Partition function of an Ising ferromagnet on a random cubic graph

Spins σ = ±1 on sites a to h have H = −ΣJσσ′ over 12 bonds.
J = 1: ab, cf, eg
J = 2: de, fg, fh
J = 3: ac, ag, bd, bh, ce, dh
Bound ln Z at kT = 6.

Bounds are rounded outwards (lower ones down, upper ones up), and the gaps between them come from the printed numbers.

As a trial state, keep only the tree ac, ag, bd, ce, de, dh, fg. Correlations multiply along it, with t₁ = tanh(1/6) = 0.1651, t₂ = tanh(1/3) = 0.3215 and t₃ = tanh(1/2) = 0.4621, so the other bonds' J⟨σσ⟩ are: ab via ced, t₂t₃³; bh via d, 3t₃²; cf via ag, t₂t₃²; eg via ca, t₃³; fh via gaced, 2t₂²t₃⁴. Gibbs–Bogoliubov adds (3t₃² + t₂t₃² + t₃³ + t₂t₃³ + 2t₂²t₃⁴)/T to 8 ln 2 + 5 ln cosh(1/2) + 2 ln cosh(1/3), so ln Z ≥ 6.396. Retuning the tree's correlations gives 6.466, with bd moving most, to 0.70.

If a random tree contains each bond with probability ρ, then H is the mean of tree models with couplings J/ρ, and convexity bounds ln Z from above. With the two trees
ab, ag, bd, ce, de, dh, fg
ac, bd, bh, ce, cf, eg, fh
equally likely, ln Z ≤ 8 ln 2 + (3/2) ln cosh(1/3) + 2 ln cosh(1) + 2 ln cosh(1/2) + (3/2) ln cosh(2/3) ≤ 7.047. Weighting all spanning trees by Π|J| makes ρ = |J| times the effective resistance: it runs from about 0.36 on eg to about 0.71 on ag. The unrounded values give 6.958.

Any n sites can hold Σρ ≤ n − 1, and within that limit the best ρ evens out |J|/ρ. Taking the densest part each time, and then contracting it, gives bd, bh, dh, with Σ|J| = 9 for two tree bonds; then the rest, with Σ|J| = 18 for five tree bonds. So ln Z ≤ 8 ln 2 + 2 ln cosh(3/4) + 5 ln cosh(3/5) ≤ 6.913, whatever the signs.

Splitting Z by the relative signs of some spins merges them into one, which feels the sum of their fields. Each line bounds one branch's ln Z with its own best ρ, after any constant ΣJσσ′/T among the merged spins.
c = g: field 6a + 4e + 3f; 7 ln 2 + ln cosh(1) + 2 ln cosh(3/4) + 3 ln cosh(2/3) ≤ 6.425
c = −g: field 2e − f; 7 ln 2 + 2 ln cosh(3/4) + 3 ln cosh(7/18) + ln cosh(1/6) ≤ 5.604
c = g = e: field 6a + 2d + 3f; 2/3 + 6 ln 2 + ln cosh(1) + 2 ln cosh(3/4) + 2 ln cosh(2/3) ≤ 6.191
c = g = −e: field 6a − 2d + 3f; −2/3 + 6 ln 2 + ln cosh(1) + 2 ln cosh(3/4) + 2 ln cosh(2/3) ≤ 4.858
c = −g = e: field 2d − f; 1/3 + 6 ln 2 + 2 ln cosh(3/4) + 2 ln cosh(5/12) + ln cosh(1/6) ≤ 5.192
c = −g = −e: field −2d − f; −1/3 + 6 ln 2 + 2 ln cosh(3/4) + 2 ln cosh(5/12) + ln cosh(1/6) ≤ 4.525
c = g = e = h: field 6a + 3b + 5d + 5f; 2/3 + 5 ln 2 + 3 ln cosh(1) + ln cosh(5/6) ≤ 5.7470
c = g = e = −h: field 6a − 3b − d + f; 2/3 + 5 ln 2 + ln cosh(1) + 2 ln cosh(2/3) + ln cosh(1/6) ≤ 4.9950
c = g = −e = h: field 6a + 3b + d + 5f; −2/3 + 5 ln 2 + ln cosh(1) + ln cosh(5/6) + 2 ln cosh(2/3) ≤ 3.9611
c = g = −e = −h: field 6a − 3b − 5d + f; −2/3 + 5 ln 2 + 3 ln cosh(1) + ln cosh(1/6) ≤ 4.1143
c = −g = e = h: field 3b + 5d + f; 1/3 + 5 ln 2 + 2 ln cosh(11/12) + 2 ln cosh(1/6) ≤ 4.5704
c = −g = e = −h: field −3b − d − 3f; 1/3 + 5 ln 2 + 2 ln cosh(7/12) + ln cosh(1/2) + ln cosh(1/6) ≤ 4.2556
c = −g = −e = h: field 3b + d + f; −1/3 + 5 ln 2 + 2 ln cosh(7/12) + 2 ln cosh(1/6) ≤ 3.4827
c = −g = −e = −h: field −3b − 5d − 3f; −1/3 + 5 ln 2 + 2 ln cosh(11/12) + ln cosh(1/2) + ln cosh(1/6) ≤ 4.0101
The table sums Z over these branches and those of further splits, giving each its own retuned tree for the lower bound. The spins are picked greedily for the upper bound, in an untimed search. Gaps are relative to ln Z − 8 ln 2, which by enumeration is 1.079.
spins merged | ln Z ≥ | ln Z ≤ | gap | time
cg | 6.523 | 6.790 | 25% | 0.06 s
cge | 6.541 | 6.791 | 23% | 0.1 s
cgeh | 6.602 | 6.721 | 11% | 0.2 s
cgehb | 6.623 | 6.624 | 0.093% | 0.02 s

Of one ring of 3 bonds, none is frustrated; of three rings of 4 bonds, none is frustrated. Enumeration gives the levels −27 (×2), −17 (×4), −15 (×6), −13 (×14), … and ln Z = 6.624. Bethe's choice ρ = 1 gives 6.471, which the bounds already show to be too low. At other temperatures, without branching, ln Z is bounded as follows.
T | tree ≥ | exact | reweighted ≤
24 | 5.59 | 5.61 | 5.64
12 | 5.74 | 5.80 | 5.91
3 | 9.82 | 9.92 | 10.23
3/2 | 18.69 | 18.70 | 18.74